Temple's bound for an excited level of LiHe₃H⁹⁺ as a piece of the face-centred cubic lattice

Nuclei 1–5, of charges 3, 2, 2, 1, 2, are fixed at (0,1,0), (1,0,0), (1,2,0), (2,1,0) and (3,1,1), in units of 0.6/√2. An electron in ℝ³, at distances r₁, …, r₅ from them, has H = −½Δ − 3/r₁ − 2/r₂ − 2/r₃ − 1/r₄ − 2/r₅ in atomic units. We enclose the lowest level E that transforms like y under Cs, about the centroid, from a trial function's mean ⟨H⟩ and variance σ².

Bounds are rounded outwards (lower ones down, upper ones up), and gaps come from the printed numbers. Each basis's ⟨H⟩ and Eckart's numerator are rounded up, and ρ and Eckart's denominator down.

The point group Cs makes the sites within {2,3} equivalent. The distances, which the sums use unrounded, are
site | to 1 | to 2 | to 3 | to 4 | to 5 | others' charge/distance, summed
1 | 0 | 0.6 | 0.6 | 0.849 | 1.34 | 9.34
2 | 0.6 | 0 | 0.849 | 0.6 | 1.04 | 10.9
4 | 0.849 | 0.6 | 0.6 | 0 | 0.6 | 13.5
5 | 1.34 | 1.04 | 1.04 | 0.6 | 0 | 7.75

All trial functions below have E's symmetry. If ρ is at most the next level of that symmetry, then ⟨(H−E)(H−ρ)⟩ ≥ 0, so E ≥ ⟨H⟩ − σ²/(ρ − ⟨H⟩) once ⟨H⟩ < ρ. Birman–Schwinger with N Sturmian shells on each of the 5 sites and a bounded tail certifies these floors under the first three such levels:
N | lowest | second | third | time
2 | −11.4 | −7.34 | −7.17 | 20 ms
4 | −9.64 | −5.52 | −4.91 | 20 ms
6 | −9.51 | −5.43 | −4.83 | 50 ms
8 | −9.48 | −5.41 | −4.83 | 0.2 s
11 | −9.466 | −5.405 | −4.818 | 1.7 s
So take ρ = −5.41.

As a first trial function u, add up
5e^(−1.2rᵢ²) + 10e^(−6rᵢ²) + 3e^(−40rᵢ²) for i = 2, and its negative for i = 3.
With T = −½Δ and V = T − H, normalized u has ⟨T⟩ = 6.08, ⟨V⟩ = 15.31, ‖Tu‖² = 81.17, 2⟨Tu,Vu⟩ = 270.05 and ⟨V²⟩ = 283.93. So ⟨H⟩ is in [−9.24, −9.23] and σ² = ‖Hu‖² − ⟨H⟩² ≈ 81.17 − 270.05 + 283.93 − 85.21, from unrounded integrals, is at most 9.84, which gives E ≥ −9.24 − 9.84/3.82 ≥ −11.9.

Now give each site Gaussians with exponents 0.12×2.5ʲ, j = 0–32 for s, 0–16 for p, 0–7 for d and 2–5 for f, and keep their combinations of that symmetry; the interval integrals take 7.4 s. Temple uses the Ritz vector, and Lehmann's bound is Temple's maximized over the basis, which grows in j or in angular momentum, whichever gives the smaller σ². The split is the percentage of σ² within 0.03 of a site, from 0.03 to 0.3, and beyond 0.3 (uncertified).
basis | size | ⟨H⟩ | σ² ≤ | split | Temple | Lehmann | its gap/(−E)
s, j≤4 | 5 | −9.216 | 13.3 | 33/52/15 | −12.72 | −11.18 | 21%
s, j≤7 | 8 | −9.330 | 6.68 | 65/22/13 | −11.04 | −10.50 | 12%
s, j≤11 | 12 | −9.333 | 2.52 | 36/30/34 | −9.98 | −9.88 | 5.8%
sp, j≤11 | 84 | −9.454 | 0.977 | 91/5/4 | −9.70 | −9.66 | 2.2%
sp, j≤16 | 119 | −9.4544 | 0.174 | 54/21/25 | −9.498 | −9.495 | 0.43%
sp, j≤21 | 124 | −9.4544 | 0.0903 | 12/40/48 | −9.477 | −9.475 | 0.22%
spd, j≤21 | 212 | −9.45661 | 0.0115 | 82/8/10 | −9.4595 | −9.4594 | 0.030%
spd, j≤26 | 217 | −9.456615 | 0.00310 | 33/31/36 | −9.45739 | −9.45730 | 0.0072%
spdf, j≤26 | 281 | −9.456642 | 0.00136 | 73/14/13 | −9.45698 | −9.45696 | 0.0034%
spdf, j≤32 | 287 | −9.4566429 | 0.000460 | 18/42/40 | −9.456757 | −9.456739 | 0.0010%
In the last row Temple's bound is 0.000460/4.05 ≈ 0.00011 under ⟨H⟩, and beats the Sturmian floor −9.466.

Raising the top exponent from 2861 to 279397 divides σ² by 5.6 and lifts Temple's bound by 0.20, while the unrounded ⟨H⟩ moves by 1×10⁻⁵.

Leaving out some of the 287 functions moves the two unrounded bounds as follows:
left out | ⟨H⟩ rises by | Lehmann falls by
j>11 | 1.2×10⁻⁵ | 0.14
exponents up to 0.3 | 2.1×10⁻⁶ | 4.6×10⁻⁶
p | 0.0042 | 0.047
d | 0.0011 | 0.011
f | 2.7×10⁻⁵ | 0.00034
those on {1} | 0.0028 | 0.011
those on {2,3} | 0.12 | 0.87
those on {4} | 0.00017 | 0.0029
those on {5} | 0.00011 | 0.00050

With ρ = −7.34 from N = 2, Temple's last gap would be 0.00022 in place of 0.00011. Lehmann's method with two levels under ρ = −4.82 gives E ≥ −9.456728. Its floor for the second level of this symmetry, with the second Ritz value, puts that level in [−5.40329, −5.40278], which is [4.05335, 4.05395] above E. By Eckart's inequality, at most (⟨H⟩ − E)/(ρ − E) ≤ 8.6×10⁻⁵/4.04 ≤ 2.2×10⁻⁵ of the last Ritz vector's squared norm lies outside the true state. Altogether −9.456728 ≤ E ≤ −9.4566429.